Onsager's bound for 60 line charges in a round harmonic trap

60 classical line charges (or point vortices) move in a plane: 25 of kind A (charge q = 1), 20 of kind B (charge q = 3) and 15 of kind C (charge q = 8). A pair at distance r has the energy −qq′ ln r, and the trap gives each particle qρ²/2, where ρ is its distance from the centre. Enclose the lowest energy E₀.

Bounds are rounded outwards (lower ones down, upper ones up). Gaps come from the printed bounds.

Onsager's idea is to smear each charge over a disc of radius a. By Newton's theorem that can only lower the repulsions, and it adds the self-energy q²(1/8 − ½ ln a). The result is a charged fluid, whose energy is convex in its density, so it can't lie below the fluid's equilibrium.

The fluid. A layer that encloses the charge y balances at ρ² = y, and adds (y/2)(1 − ln y) per unit charge, whose integral is y²(3/8 − ¼ ln y). Here y runs from 0 to 205, so ρ runs from 0 to 14.3178 and the energy is −40165.49859.

Smearing also raises a particle's trap energy by (1/4)qa². The two costs are least at a² = q, when the disc has the fluid's density, and then total q²(3/8 − ½ ln a). The table uses the unrounded a.
kind | a | cost each | cost in all
A | 1 | 0.375 | 9.37500
B | 1.7321 | 0.9031224 | 18.06245
C | 2.8284 | −9.2710647 | −139.06597
Subtracting (−111.62852) gives E₀ ≥ −40053.88.

The best of 300 numerical descents gives −40053.88 ≤ E₀ ≤ −40052.03. Its particles lie at these ρ:
kind | fluid | crystal | 2a | median distance to the nearest particle of any kind
A | 0.00–14.32 | 25 at 3.20–13.70 | 2.00 | 2.30
B | 0.00–14.32 | 20 at 3.30–12.98 | 3.46 | 2.50
C | 0.00–14.32 | 15 at 1.07–11.78 | 5.66 | 3.55

Overlapping discs account for 12.0% of the gap (uncertified, from unrounded values): 7 AA pairs within 2.00, the closest at 1.61 (0.3%); 21 AB pairs within 2.73, the closest at 2.21 (2.6%); 34 AC pairs within 3.83, the closest at 3.36 (3.0%); 11 BB pairs within 3.46, the closest at 3.06 (0.8%); 39 BC pairs within 4.56, the closest at 4.11 (4.9%) and 13 CC pairs within 5.66, the closest at 5.38 (0.4%). The rest is the smeared crystal's energy above the fluid's. Relative to Σq² = 1165, the gap is 0.16%. Other shapes, each at its best size, do no better:
smearing | lower bound | gap
hollow rings | −40110.2 | 5.0%
Gaussian clouds | −40076.4 | 2.1%
discs of one radius, 2.384 | −40096.4 | 3.8%